Beyond T2 with three-electron density matrices: HBOH⁻ with its H1–B–O–H2 dihedral at 120°, (6e, 6o)

The model geometry is planar Cs, with these bond lengths in Å: B–O 1.42; B–H1 1.30; O–H2 0.96. Angles: H1–B–O 102°, H2–O–B 103°. Dihedral: H1–B–O–H2 180°. From there the two halves turn rigidly about B–O, until the dihedral H1–B–O–H2 is 120°. H is the Coulomb Hamiltonian of 6 electrons in the 6 natural orbitals of a singlet CASSCF/cc-pVDZ solution, with 5 inner orbitals kept full. This finite model is defined by its integrals in double precision, and its lower bounds say nothing about the continuum.

Orbitals (main atomic weights; outer means beyond the valence shells):
1: σ(B–O); O 2p 69%, B 2p 21%
2: O 2p
3: σ(O–H2); O 2p 66%, H2 1s 29%
4: σ*(O–H2); H2 1s 52%, O 2p 25%, non-valence 12%
5: partly outer O p
6: σ*(B–O); B 2p 38%, O 2p 11%, non-valence 34%

The determinant Φ with occupations |222000⟩ lies at −100.6038 hartree. E is H's lowest singlet eigenvalue, in millihartree (mEh) from there, and −E will be called the correlation energy. How much of the gap that the two-electron conditions leave do the four three-electron conditions close, and which of them matter?

Energy bounds are rounded outwards (lower ones down, upper ones up). The gaps and percentages that follow come from the printed numbers.

⟨H⟩ is linear in the one- and two-electron density matrices (the moments), so its minimum under conditions that every state obeys is a lower bound, here certified in interval arithmetic. The minimizing moments are called the optimum. With annihilators a, occupations n = a†a and their total N, ⟨B†B⟩ ≥ 0 for any linear combination B of monomials aa (D), a†a† (Q) or a†a (G). For aaa (T1) or a†aa (T2), the three-electron terms cancel in ⟨B†B + BB†⟩ ≥ 0. The moments are spin-invariant, and obey the sum rules ⟨X(N − 6)⟩ = ⟨XS_z⟩ = 0 for X = 1 or a†a.

Full CI (175 singlet functions) gives a state Ψ with the leading weights |222000⟩ 0.969, |220200⟩ 0.0064, |112011⟩ 0.0055, |211110⟩ 0.0054, |022002⟩ 0.0040, |202020⟩ 0.0040. Ψ proves E ≤ −89.2027 and is numerically exact, so a lower bound's gap to that is its own slack. With two-electron moments alone:
conditions | E ≥ | gap | gap over −E | seconds
DQG | −91.79 | 2.5873 | 2.9% | 0.2
DQG+T1 | −90.485 | 1.2823 | 1.4% | 0.4
DQG+T1+T2 | −89.412 | 0.2093 | 0.23% | 1.9

T1 and T2 each ask only that a sum of two squares be positive. With three-electron moments as further unknowns, each square can be held positive alone: ⟨B†B⟩ ≥ 0 for B of type aaa (D3) and a†a†a† (Q3), which add up to T1, and a†aa (E3) and a†a†a (F3), which add up to T2. The sum rules, now also with X = a†a†aa, tie the 20 electron triples to the 15 pairs. The unknowns grow from 372 to 3,067, and the new conditions are matrices of these sizes.
operators | size
D3, Q3, spin 1/2 | 70
D3, Q3, spin 3/2 | 20
E3, F3, spin 1/2 | 216
E3, F3, spin 3/2 | 90

Each line below adds some of them to DQG+T1+T2. An eigenvalue is the least value of a condition's mean square over B with coefficients of norm 1, and the last column has those below −10⁻⁵ of the conditions left out, at the optimum found. That optimum is uncertified. Its three-electron moments do not enter ⟨H⟩ and need not be unique, so one violated inequality can sometimes be mended at no cost, even where the whole condition cannot.
added | E ≥ | gap over −E | share of the DQG+T1+T2 gap closed | seconds | eigenvalues
D3 and Q3 | −89.412 | 0.23% | 0% | 29 | E3 −0.0016, F3 −0.0016
E3 | −89.2112 | 0.0095% | 96% | 30 | Q3 −0.00002, F3 −0.00005
F3 | −89.2105 | 0.0087% | 96% | 31 | D3 −0.00002, E3 −0.00004
E3 and F3 | −89.2060 | 0.0037% | 98% | 34 | –
all four | −89.2059 | 0.0036% | 98% | 37 | –

With D3 and Q3, the optimum violates F3, for example on orbitals 1 [σ(B–O)], 3 [σ(O–H2)] and 6 [σ*(B–O)]. Take B₁ = a†₃↑a†₆↑a₁↓ and B₂ = a†₁↑a†₃↑a₆↓.
rounded mean of | Ψ | optimum
B₁†B₁ = n₁↓(1−n₃↑)(1−n₆↑) = n₁↓ − n₁↓n₃↑ − n₁↓n₆↑ + n₁↓n₃↑n₆↑ | 0.009291 | 0.009319
B₂†B₂ = (1−n₁↑)(1−n₃↑)n₆↓ | 0.000126 | 0.000009
B₁†B₂ = (1−n₃↑)a†₁↑a†₁↓a₆↓a₆↑ | −0.001050 | −0.000451
In the last column the cross term's size exceeds the Cauchy–Schwarz limit √(0.009319×0.000009) = 0.000290. For B = B₁ + 14B₂, ⟨B†B⟩ = 0.009319 + 196×0.000009 − 28×0.000451 = −0.001545, against 0.004587 in Ψ. T2 lets this pass, because the optimum's ⟨BB†⟩ is about 190, which makes up for it. Imposing this 2×2 block alone gains next to nothing.

The optima can be compared with Ψ. In this selection, n with no arrow counts both spins, and S is an orbital's spin.
rounded mean of | Ψ | all four | DQG+T1+T2 | DQG
n₁ | 1.981 | 1.981 | 1.981 | 1.980
n₂ | 1.979 | 1.979 | 1.979 | 1.978
n₃ | 1.976 | 1.976 | 1.976 | 1.975
n₄ | 0.024 | 0.024 | 0.024 | 0.025
n₅ | 0.020 | 0.020 | 0.020 | 0.022
n₆ | 0.019 | 0.019 | 0.019 | 0.020
a†₄↑a†₄↓a₃↓a₃↑ | −0.081 | −0.081 | −0.081 | −0.089
a†₆↑a†₆↓a₁↓a₁↑ | −0.064 | −0.064 | −0.064 | −0.068
a†₄↑a†₄↓a₂↓a₂↑ | −0.013 | −0.013 | −0.013 | −0.014
S₂·S₅ | −0.008 | −0.008 | −0.008 | −0.008
S₁·S₆ | −0.007 | −0.007 | −0.006 | −0.006

So −89.2059 ≤ E ≤ −89.2027. The three-electron conditions divide the gap by about 0.2093/0.0032 = 65, for 19 times the run time.